A ladder of bounds on the lowest ¹A′, ³A′ and ³A″ levels of LiHe₂⁵⁺ (isosceles triangle with apex angle 120°, R = 1 bohr)

Two electrons move in the continuum around fixed nuclei: Li and He(2) are each a distance R from He(1), at an angle of 120°, where R = 1. In atomic units Ĥ = h₁ + h₂ + 1/r₁₂, with h = −∇²/2 − 3/r_Li − 2/r_He(1) − 2/r_He(2). Energies omit the nuclear repulsion, 4/1 + 6/1 + 6/1.732 ≈ 13.464. The point group is Cs, with Li at (0.76, 0, 0), He(1) at (−0.19, −0.33, 0) and He(2) at (−0.94, 0.33, 0). In each of the sectors ¹A′ (totally symmetric), ³A′ and ³A″ (transforming like z), the levels are E₀ ≤ E₁ ≤ …, with each multiplet counted once. Enclose E₀.

Bounds are rounded outwards (lower ones and ρ down, upper ones up). Percentage gaps come from the printed numbers.

The simplest bound unites the centres. With the hydrogen-like g_A = −∇²/2 − 7/r_A, h = (3/7)g_Li + (2/7)g_He(1) + (2/7)g_He(2), so dropping the repulsion and filling each g's shells gives at least −49 for singlets (1s²) and −30.625 for triplets (1s 2s). The states of h below −1.19 are counted by the eigenvalues above 1 of its Birman–Schwinger kernel. Expanding that in 1950 Sturmians, with a bound on the rest, shows that eigenvalue number 30 is at most 0.977, so there are only 29: 19×a′ + 10×a″. Gaussian orbitals |i⟩ approximate those, and 8×a′ + 4×a″ more allow for correlation. Bounds on their residuals prove h ≥ Σ eᵢ|i⟩⟨i| − 1.19(1 − P), where P projects on all 41. These are the main ones used below, with their radius about the centre of charge, their mean inverse distance from each kind of centre (which shows where they sit) and their e:

orbital | √⟨r²⟩ | ⟨1/r_Li⟩ | ⟨1/r_He(1)⟩ | ⟨1/r_He(2)⟩ | e
1a′ | 0.807 | 2.52 | 1.44 | 0.73 | −7.997
2a′ | 0.940 | 1.41 | 1.63 | 1.44 | −6.263
3a′ | 1.14 | 0.88 | 1.45 | 1.53 | −4.635
1a″ | 1.25 | 0.90 | 0.96 | 0.72 | −3.858
4a′ | 1.4 | 0.94 | 0.92 | 0.91 | −3.575
5a′ | 1.8 | 0.86 | 0.68 | 0.58 | −3.066
2a″ | 1.7 | 0.72 | 0.69 | 0.72 | −2.656
3a″ | 1.9 | 0.57 | 0.63 | 0.54 | −2.293

¹A′ has 27·28/2 (a′⊗a′) + 14·15/2 (a″⊗a″) = 483 configurations. ³A′ has 27·26/2 (a′⊗a′) + 14·13/2 (a″⊗a″) = 442 configurations. ³A″ has 27·14 (a′⊗a″) = 378 configurations. Without repulsion a configuration has its bare energy, the sum of its e. A state with an electron outside P is only known to lie above −7.997 − 1.19 = −9.187, a ceiling on every bound from these orbitals. Bazley's projection restores part of the repulsion: by Cauchy–Schwarz, 1/r₁₂ is at least the operator that is (Q r₁₂ Q)⁻¹ on a set Q of configurations and 0 elsewhere, so that replacement lowers every level.

Alone in Q, a configuration is lifted by 1/⟨r₁₂⟩, which is less than its true ⟨1/r₁₂⟩, while the others stay at their bare energies. The lowest few are:

sector | configuration | bare | ⟨r₁₂⟩ | bare + 1/⟨r₁₂⟩ | ⟨1/r₁₂⟩
¹A′ | (1a′)² | −7.997 − 7.997 = −15.994 | 0.8454 | −14.81 | 1.61
¹A′ | 1a′ 2a′ | −7.997 − 6.263 = −14.260 | 1.012 | −13.27 | 1.44
¹A′ | 1a′ 3a′ | −7.997 − 4.635 = −12.632 | 1.342 | −11.89 | 1.04
¹A′ | (2a′)² | −6.263 − 6.263 = −12.526 | 1.160 | −11.66 | 1.21
³A′ | 1a′ 2a′ | −7.997 − 6.263 = −14.260 | 1.387 | −13.54 | 0.822
³A′ | 1a′ 3a′ | −7.997 − 4.635 = −12.632 | 1.465 | −11.95 | 0.796
³A′ | 1a′ 4a′ | −7.997 − 3.575 = −11.572 | 1.492 | −10.90 | 0.806
³A′ | 1a′ 5a′ | −7.997 − 3.066 = −11.063 | 1.721 | −10.48 | 0.672
³A″ | 1a′ 1a″ | −7.997 − 3.858 = −11.855 | 1.422 | −11.15 | 0.822
³A″ | 1a′ 2a″ | −7.997 − 2.656 = −10.653 | 1.797 | −10.10 | 0.666
³A″ | 1a′ 3a″ | −7.997 − 2.293 = −10.290 | 1.981 | −9.79 | 0.584
³A″ | 2a′ 1a″ | −6.263 − 3.858 = −10.121 | 1.498 | −9.45 | 0.778

With Q made of all configurations of the lowest orbitals (33 s in all), each sector's first two levels are bounded as follows:

orbitals | size of Q in ¹A′ | E₀ ≥ | E₁ ≥ | size of Q in ³A′ | E₀ ≥ | E₁ ≥ | size of Q in ³A″ | E₀ ≥ | E₁ ≥
1 | 1 | −14.812 | −14.260 | 0 | −14.260 | −12.632 | 0 | −11.855 | −10.653
2 | 3 | −14.765 | −13.189 | 1 | −13.540 | −12.632 | 0 | −11.855 | −10.653
3 | 6 | −14.752 | −13.164 | 3 | −13.525 | −11.932 | 0 | −11.855 | −10.653
4 | 7 | −14.748 | −13.163 | 3 | −13.525 | −11.932 | 3 | −11.151 | −10.653
6 | 16 | −14.720 | −13.131 | 10 | −13.508 | −11.923 | 5 | −11.143 | −10.653
9 | 31 | −14.713 | −13.113 | 22 | −13.500 | −11.915 | 14 | −11.132 | −10.290
13 | 55 | −14.710 | −13.111 | 42 | −13.499 | −11.904 | 36 | −11.115 | −10.082
29 | 245 | −14.698 | −13.096 | 216 | −13.493 | −11.896 | 190 | −11.106 | −10.061
35 | 366 | −14.663 | −13.060 | 331 | −13.479 | −11.879 | 264 | −11.102 | −10.056
41 | 483 | −14.624 | −13.011 | 442 | −13.471 | −11.863 | 378 | −11.079 | −10.036

For a normalized ψ of K symmetrized correlated Gaussians, λ = ⟨Ĥ⟩ is an upper bound and r = (Ĥ − λ)ψ is the residual. If λ < ρ ≤ E₁, then (Ĥ − E₀)(Ĥ − ρ) ≥ 0, which gives Temple's E₀ ≥ λ − ‖r‖²/(ρ − λ). Even with half its kinetic energy, h is certified to stay above −13.3. So with T the electrons' kinetic energy and any s > 0, Ĥ + c ≥ (T + s)/2 for c = 26.6 + s/2. Dividing the product by Ĥ + c discounts the residual's short wavelengths, and gives the weighted bound E₀ ≥ λ − μ(ρ + c)/(ρ − λ) for a certified μ ≥ 2⟨r|(T + s)⁻¹|r⟩. Both norms are rounded up far enough to cover the rounding of λ.

¹A′ has ρ = −13.011, s = 5 and c = 29.1:

K | λ | ‖r‖² | μ | Temple's bound | weighted bound | seconds
4 | −14.287 | 26.5 | 0.380 | −35.1 | −19.079 | 0.2
8 | −14.446 | 21.0 | 0.164 | −29.1 | −16.285 | 0.5
16 | −14.508 | 13.8 | 0.0542 | −23.73 | −15.091 | 1.1
32 | −14.528 | 6.30 | 0.0108 | −18.69 | −14.643 | 2.2
64 | −14.5324 | 2.75 | 0.00144 | −16.34 | −14.5477 | 5.3
128 | −14.53300 | 1.34 | 0.000185 | −15.414 | −14.53496 | 15
256 | −14.533065 | 0.513 | 2.07×10⁻⁵ | −14.871 | −14.533284 | 51

In the last row ρ − λ = 1.522065, so the weighted bound subtracts 2.07×10⁻⁵·16.089/1.522065 ≤ 0.000219.

³A′ has ρ = −11.863, s = 5 and c = 29.1:

K | λ | ‖r‖² | μ | Temple's bound | weighted bound | seconds
4 | −13.182 | 30.9 | 0.467 | −36.7 | −19.285 | 0.2
8 | −13.340 | 21.4 | 0.167 | −27.9 | −15.289 | 0.4
16 | −13.414 | 13.7 | 0.0500 | −22.25 | −13.970 | 0.7
32 | −13.434 | 6.19 | 0.00985 | −17.38 | −13.543 | 1.5
64 | −13.4378 | 3.00 | 0.00130 | −15.35 | −13.4521 | 4.7
128 | −13.43833 | 1.15 | 0.000163 | −14.169 | −13.44012 | 14
256 | −13.438389 | 0.379 | 1.96×10⁻⁵ | −13.679 | −13.438604 | 53

In the last row ρ − λ = 1.575389, so the weighted bound subtracts 1.96×10⁻⁵·17.237/1.575389 ≤ 0.000215.

³A″ has ρ = −10.036, s = 5 and c = 29.1:

K | λ | ‖r‖² | μ | Temple's bound | weighted bound | seconds
4 | −10.908 | 15.4 | 0.192 | −28.6 | −15.106 | 0.4
8 | −11.004 | 12.2 | 0.0861 | −23.7 | −12.700 | 0.8
16 | −11.044 | 6.21 | 0.0241 | −17.21 | −11.500 | 1.5
32 | −11.055 | 3.49 | 0.00540 | −14.48 | −11.157 | 3.3
64 | −11.0572 | 2.24 | 0.00127 | −13.26 | −11.0810 | 7.8
128 | −11.05767 | 0.960 | 0.000289 | −11.998 | −11.06307 | 23
256 | −11.05777 | 0.265 | 7.05×10⁻⁵ | −11.318 | −11.05909 | 81

In the last row ρ − λ = 1.02177, so the weighted bound subtracts 7.05×10⁻⁵·19.064/1.02177 ≤ 0.00132.

Here are the lower bounds together. In brackets is each one's gap to the best upper bound, relative to the ionization energy (the ion's ground energy, from a separate trial function, less this level's upper bound: −7.986 + 14.533 = 6.547 for ¹A′, −7.986 + 13.438 = 5.452 for ³A′, −7.986 + 11.057 = 3.071 for ³A″).

method | ¹A′ | ³A′ | ³A″
united centres | −49 (526%) | −30.625 (315%) | −30.625 (637%)
bare | −15.994 (22%) | −14.260 (15%) | −11.855 (26%)
Bazley, one configuration | −14.812 (4.3%) | −13.540 (1.9%) | −11.152 (3.1%)
Bazley, 41 orbitals | −14.624 (1.4%) | −13.471 (0.60%) | −11.079 (0.69%)
Temple | −14.871 (5.2%) | −13.679 (4.4%) | −11.318 (8.5%)
weighted | −14.533284 (0.0033%) | −13.438604 (0.0039%) | −11.05909 (0.043%)
E₀ ∈ | [−14.533284, −14.533065] | [−13.438604, −13.438389] | [−11.05909, −11.05777]

³A′ − ¹A′ is in [1.094461, 1.094895], and the first row whose bound on ³A′ proves that order is "bare". ³A″ − ¹A′ is in [3.473975, 3.475514], and the first row whose bound on ³A″ proves that order is "bare". Adding at least 13.464 for the centres puts ¹A′ above −1.070, at least 6.152 above separated ground-state Li⁺ + He²⁺ + He²⁺ (at most −(3 − 5/16)² ≤ −7.222, by a screened 1s² trial function). Adding at least 13.464 for the centres puts ³A′ above 0.025, at least 6.525 above separated ground-state Li²⁺ + He⁺ + He²⁺ (−9/2 − 2 = −6.5). The lowest triplet is ³A′, as the same methods give ³A″ ≥ −11.05909. The last trial functions have these means, which are not bounds (Σ runs over the electrons, and equivalent centres are averaged):

state | kinetic energy | r₁₂ | 1/r₁₂ | Σ1/r_Li | Σ1/r_He(1) | Σ1/r_He(2)
¹A′ | 6.675 | 1.03 | 1.280 | 4.362 | 3.041 | 1.659
³A′ | 7.703 | 1.46 | 0.773 | 3.847 | 2.909 | 2.277
³A″ | 5.699 | 1.55 | 0.749 | 3.315 | 2.322 | 1.458